Lower bounds from smaller clusters, for charges (+2, −1, −1, −1) of masses (10, 10, 10, 1) in a plane

Four point charges move in a continuous plane, with H = Σ pᵢ²/2mᵢ + Σᵢ<ⱼ qᵢqⱼ/rᵢⱼ and ħ = 1. Particles 1 to 4 have charges +2, −1, −1, −1 and masses 10, 10, 10, 1. E is the bottom of the spectrum, at zero total momentum, with identical particles symmetric in space. Labels such as 12 name groups of particles. Bound E by splitting H.

Bounds are rounded outwards (lower ones down, upper ones up). Gaps, and percentages of them, come from the printed numbers.

If H is split into pieces, E is at least the sum of their ground energies. An attraction −g/r with kinetic energy νk²/2, where the momentum k is conjugate to the separation, has the ground energy −2g²/ν. An isolated pair has ν = 1/mᵢ + 1/mⱼ:
attracting pairs | g | ν | energy alone
12, 13 | 2 | 0.2 | −40
14 | 2 | 1.1 | −80/11

Drop the repulsions (23, 24, 34) and divide each particle's kinetic energy equally among its attractions. Rounded down, the pairs get ν₁₂ = ν₁₃ = 2/15; ν₁₄ = 31/30, so E ≥ −2[2 × 4/(2/15) + 4/(31/30)] ≥ −127.75. Better, particle 1 gives 0.5 to 12 and 0.5 to 13. Then ν₁₂ = ν₁₃ = 0.15; ν₁₄ = 1, and E ≥ −2[2 × 4/0.15 + 4/1] ≥ −114.67.

At zero total momentum p₁ can be eliminated, and any combination Σcₙpₙ with cⱼ − cᵢ = 1 (and c₁ = 0) is conjugate to the separation of i and j. A semidefinite program picks
k₁₂ = p₂ + 0.268p₃ + 0.371p₄, ν₁₂ = 0.1863
k₁₃ = 0.268p₂ + p₃ + 0.371p₄, ν₁₃ = 0.1863
k₁₄ = 0.012p₂ + 0.012p₃ + p₄, ν₁₄ = 1.047
To three decimals, Σνk² is 0.2p₂² + 0.2p₃² + 1.098p₄² + 0.2p₂·p₃ + 0.2p₂·p₄ + 0.2p₃·p₄, and twice the kinetic energy is 0.2p₂² + 0.2p₃² + 1.1p₄² + 0.2p₂·p₃ + 0.2p₂·p₄ + 0.2p₃·p₄. Unrounded, the latter minus the former is positive semidefinite. So E ≥ −2[2 × 4/0.1863 + 4/1.047] ≥ −93.53.

A triple can also keep part of a repulsion. Each takes a positive part of the kinetic form, which fixes its three ν (rounded here, with their shares of the isolated values; the rest of each is spent in triples that lack that pair). Its energy is at least inf (hφ)/φ for its Hamiltonian h and any φ > 0 (Barta). Here log φ is a polynomial of 255 terms in compactified distances, and Bernstein expansions verify the infimum. With optimized shares:
123: potential −1.8/r₁₂ − 1.8/r₁₃ + 1/r₂₃, with ν₁₂ = 0.1778 (89%), ν₁₃ = 0.1778 (89%), ν₂₃ = 0.1647 (82%). Its pair 12 alone would have −36.45, and the triple is above −53.544.
124 (and likewise 134): potential −0.2/r₁₂ − 1/r₁₄ + 1/r₂₄, with ν₁₂ = 0.02200 (11%), ν₁₄ = 0.55000 (50%), ν₂₄ = 0.39085 (36%). Its pair 12 alone would have −3.636, and the triple is above −3.781.
So E ≥ −53.544 − 2 × 3.781 ≥ −61.11.

From above, the separately calculated fragments 123 + 4 give E ≤ −60.33, which 200 correlated Gaussians don't improve. Relative to that energy:
pieces | E ≥ | gap | seconds
pairs, equal shares | −127.75 | 112% | –
pairs, tuned shares | −114.67 | 90% | –
pairs, mixed momenta | −93.53 | 55% | 0.01
triples | −61.11 | 1.3% | 55
Thus −61.11 ≤ E ≤ −60.33, from the row for triples. Triples close 98% of the gap that pairs leave.

The rest is uncertified. The triples' own trial energies add up to −60.44, so up to about 86% of their gap comes from bounding them, and the rest from the splitting. With the repulsions dropped, the best triples would give about −92.0. The last column is the loss, relative to |E|, of the best splitting without that triple and its copies.
triple | loss without it
123 | 42%
124 (×2) | 12%